An off-centre donor in a parabolic dot

The confinement has ω_x = 0.1, ω_y = 0.1 and ω_z = 0.1. In effective atomic units and without spin, H = ½p² + 0.005x² + 0.005y² + 0.005(z − 3)² − 1/r. Enclose E, the lowest level with L_z = m = 0, in the 3D continuum.

Bounds, including intermediate ones, are rounded outwards (lower ones down, upper ones up), and each ε up to which W ≥ 0 is proved is rounded down. Gaps and percentages come from the printed numbers.

Expanded, H = H₀ − 1/r with H₀ = ½p² + 0.005ρ² + 0.005z² − 0.03z + 0.045, where ρ² = x² + y². Its transverse frequency is 0.1. Its spectrum in the sector starts at E₀ = 0.1 + 0.5·0.1 = 0.15.

Dropping the harmonic terms leaves the Coulomb level n = 1, so E ≥ −1/2. Giving 0.485p² to the attraction puts its level n = 1 at −0.5/0.97. Then H₀ − 0.485p² starts at 0.15·√0.03 ≥ 0.0259. Together, E ≥ −0.4896. From above, the trial function e^(−λr) with nℓ = 1s has ⟨H⟩ = 0.5λ² − λ + 0.045 + 0.015/λ², and λ = 1 gives E ≤ −0.44.

To prove E ≥ ε, show that H − ε has no negative eigenvalue. For a share t of the kinetic energy, write H − ε = [t(p² + λ²)/2 − 1/r] + W. The bracket is diagonal in the Sturmians, which are Coulomb functions with the common exponent λ and ⟨1/r⟩ = 1. Its entries are tλn − 1, with n = radial nodes + ℓ + 1, so only the first few are negative. If W ≥ 0, then W ≥ WP(PWP)⁻¹PW for any projector P (Aronszajn), and with P on a few Sturmians that leaves a finite matrix. For one function φ, with w = ⟨s, Wφ⟩ on each Sturmian s, the determinant changes sign, so that one negative eigenvalue is lifted, if ⟨φ, Wφ⟩ + Σw²/(tλn − 1) < 0. Sturmians left out of a table have w = 0.

Take t = 0.83, λ = 1.1 and ε = −0.4431. Then H₀ − 0.415p² starts at 0.15·√0.17 ≥ 0.061846. That is at least ε + tλ²/2 = 0.05905, so W ≥ 0. For the single Sturmian φ with nℓ = 1s,
  Wφ = [0.187/r − 0.1169 + 0.005ρ² + 0.005z² − 0.03z]φ.
The table has each operator's element between s and φ at λ = 1. By scaling, w is their sum with the weights −0.1169/1.1 ≈ −0.10627, 0.005/1.1³ ≈ 0.0037566, 0.005/1.1³ ≈ 0.0037566 and −0.03/1.1² ≈ −0.024793, plus 0.187 for s = φ.
s (nℓ) | overlap | ρ² | z² | z | w | tλn − 1 | w²/(tλn − 1)
1s | 1 | 2 | 1 | 0 | 0.09200 | −0.087 | −0.09729
2s | −√2/2 | −3√2 | −3√2/2 | 0 | 0.05124 | 0.826 | 0.003179
2p | 0 | 0 | 0 | √2 | −0.03506 | 0.826 | 0.001488
3s | 0 | 2√3 | √3 | 0 | 0.01952 | 1.739 | 2.2e-4
3p | 0 | 0 | 0 | −√2/2 | 0.01753 | 1.739 | 1.8e-4
3d | 0 | −√6 | √6 | 0 | 0 | 1.739 | 0
4s | 0 | −1 | −1/2 | 0 | −0.005635 | 2.652 | 1.2e-5
4d | 0 | 1 | −1 | 0 | 0 | 2.652 | 0
The last column and ⟨φ, Wφ⟩ = 0.09200 add up to −2.1e-4 < 0. That lifts the bracket's only negative entry, so E ≥ −0.4431.

Now P takes all Sturmians with n ≤ N. The upper bound is Rayleigh–Ritz's in the same shells, with its own λ, and both are checked in interval arithmetic.
N | functions | λ | t | lower | upper | gap/binding | seconds, given λ
1 | 1 | 1.1 | 0.83 | −0.44291 | −0.4400 | 0.0049 | 0.01
2 | 3 | 0.95 | 0.997 | −0.442373 | −0.442307 | 1.1e-4 | 0.01
3 | 6 | 1 | 0.95 | −0.4423624 | −0.442339 | 4.0e-5 | 0.01
5 | 15 | 1 | 0.95 | −0.44235793 | −0.44235772 | 3.5e-7 | 0.02
The binding energy obeys 0.59235772 ≤ E₀ − E ≤ 0.59235793, and relative gaps use its lower end. The earlier lower bounds fall short of the best upper one by 9.7% (free atom), 8.0% (shared kinetic energy) and 0.13% (one-function projection). For a host like InAs (mass 0.023, permittivity 15) the energy unit is 2.78 meV, so this level lies about 1.65 meV below E₀.

Perturbation theory from −1/2 adds 0.06 at first order, and −8.063e-4 (ℓ = 0) and −0.002025 (ℓ = 1) at second order. Its total, −0.442831, is below the best lower bound by 0.080% of the binding energy.

At N = 3 and λ = 1, a small t leaves more Sturmians with tλn < 1, and a large t makes W ≥ 0 fail sooner:
t | 1/(tλ) | W ≥ 0 is proved up to ε = | lower
0.1 | 10.0 | 0.0923 | none found
0.2 | 5.00 | 0.0341 | none found
0.5 | 2.00 | −0.1440 | −0.442409
0.95 | 1.05 | −0.4415 | −0.4423624
0.97 | 1.03 | −0.4591 | −0.4591

The best Ritz function's moments (uncertified), with the first trial's in brackets, are ⟨1/r⟩ ≈ 1.02 (1.00), ⟨ρ²⟩ ≈ 1.85 (2.00), ⟨z²⟩ ≈ 0.954 (1.00) and ⟨z⟩ ≈ 0.113 (0). The weights of ℓ = 0, 1 and 2 are 0.99641, 0.00357 and 1.8e-5.

Varying the offset, which leaves E₀ the same:
offset | binding at least | at most
0.3 | 0.63524 | 0.63525
1.8 | 0.62007 | 0.62009
3 | 0.59235 | 0.59236
3.9 | 0.56247 | 0.56250

The sector's lowest level of H + gz is concave in g, and its slope is the mean ⟨z⟩. So the chords between lower bounds at ±g and E ≤ −0.44235772 enclose that mean.
g | lower at g | lower at −g | mean ≥ | ≤
0.009 | −0.44149677 | −0.44354022 | 0.095 | 0.132
0.0009 | −0.44225760 | −0.44246147 | 0.1112 | 0.1153
0.00009 | −0.44234775 | −0.44236814 | 0.1107 | 0.1158